Cutting an open sawtooth chain of 6 triangles into fragments: lower bounds in the attractive Hubbard model

The 13 sites have one orbital each, and the 18 bonds are 1–2–…–7, 1–8, 2–8, 2–9, 3–9, 3–10, 4–10, 4–11, 5–11, 5–12, 6–12, 6–13 and 7–13. The Hamiltonian is H = −t Σ hᵢⱼ + U Σ nᵢ↑nᵢ↓, where hᵢⱼ = Σσ (c†ᵢσ cⱼσ + h.c.) hops along a bond. Here t = 1 and U = −6, so energies are in units of t.

We bound E₀, the lowest energy of this finite lattice model with 13 electrons, using interacting pieces of at most five sites.

Bounds are rounded outwards (lower ones down, upper ones up, after a tiny safety margin that can shift even round values). Gaps and percentages come from the printed numbers.

From above, the best determinant found gives −42.185 and a matrix-product state of bond dimension 200 gives E₀ ≤ −44.388, with a hopping energy of −13.1. For a lower bound, put xᵢ = nᵢ − 1 and qᵢ = xᵢ²/2. Since Σxᵢ = 0, the on-site terms equal −6Σqᵢ, and any multiple μΣxᵢ can be subtracted. If H is cut into pieces, E₀ is at least the sum of their lowest eigenvalues, each taken over all electron numbers N and spins S (Anderson's bound).

Start with the bonds. Each term is shared equally among those of the 18 pieces that contain it. Here μ = 0. Like pieces share a row.

piece | how many | N, S | energy ≥
−h₁₂ − 3q₁ − (3/2)q₂ | 12 | 2, 0 | −3.420
−h₁₈ − 3(q₁ + q₈) | 2 | 2, 0 | −4.001
−h₂₃ − (3/2)(q₂ + q₃) | 4 | 2, 0 | −2.887

So E₀ ≥ −12×3.420 − 2×4.001 − 4×2.887 = −60.590. The pieces' ground states disagree: ⟨q₂⟩ is 0.338 in {2, 3} but 0.373 in {2, 9} (the symmetry-averaged trial state has 0.389). Moving a little of a term to the piece where it contributes the higher energy raises the sum.

The next table tunes the shares, then adds a free-electron piece that spans the whole graph (its minimum is −Σ|one-electron levels|), and then lets overlapping pieces trade terms Sᵢ·Sⱼ, xᵢxⱼ and longer hops that cancel in the sum. Each entry has its own tuned μ. A piece that lies inside a larger one is dropped.

pieces | how many | sites in each | equal | tuned | free piece | trades | gap/hopping energy | seconds
bonds | 18 | 2 | −60.59 | −60.45 | −54.12 | −54.12 | 74% | 0.7
stars (a site and its neighbours) | 5 | 5 | −47.31 | −46.33 | −46.33 | −46.25 | 14% | 2.0
connected triples | 26 | 3 | −52.95 | −48.66 | −48.57 | −48.48 | 31% | 3.1
triangles | 6 | 3 | −48.91 | −48.73 | −48.57 | −48.57 | 32% | 0.5
connected sets of four | 36 | 4 | −51.85 | −47.35 | −47.35 | −47.23 | 22% | 6.9

For the stars, the three steps remove 34%, 0% and 3% of the equal shares' gap.

Here is a whole certificate on the stars, with the shares from the column “tuned” rounded. Here μ = 0.3. Copies are images under the symmetries of H. A piece's slack is its mean in the symmetry-averaged trial state less its bound.

piece | copies | N, S | energy ≥ | slack
−(h₁₂ + h₁₈ + h₂₈) − 0.5h₂₃ − 0.75h₂₉ − 0.25h₃₉ − 6(q₁ + q₈) − 6.05q₂ + 0.15q₃ − 2.95q₉ − 0.3(x₁ + x₈) − 0.25x₂ − 0.1x₃ − 0.15x₉ | 2 | 6, 0 | −12.241 | 0.198
−0.5(h₂₃ + h₃₄) − 0.25h₂₉ − 0.75(h₃₉ + h₃,₁₀) − 0.3h₄,₁₀ + 0.05q₂ − 6.1q₃ − 0.05q₄ − 3.05(q₉ + q₁₀) − 0.05(x₂ + x₄) − 0.15(x₃ + x₉ + x₁₀) | 2 | 4, 0 | −7.402 | 0.504
−0.5(h₃₄ + h₄₅) − 0.25(h₃,₁₀ + h₅,₁₁) − 0.7(h₄,₁₀ + h₄,₁₁) − 0.05(q₃ + q₅) − 5.9q₄ − 2.95(q₁₀ + q₁₁) − 0.05(x₃ + x₅) − 0.2x₄ − 0.15(x₁₀ + x₁₁) | 1 | 4, 0 | −7.144 | 0.636

So E₀ ≥ −2×12.241 − 2×7.402 − 7.144 = −46.430. The slacks of all copies add up to 2.040, which is this certificate's gap up to rounding, and 49% of that lies in the piece on {2, 3, 4, 9, 10} and its image. The best entry in the table of all the cuts gives −46.25 ≤ E₀ ≤ −44.388.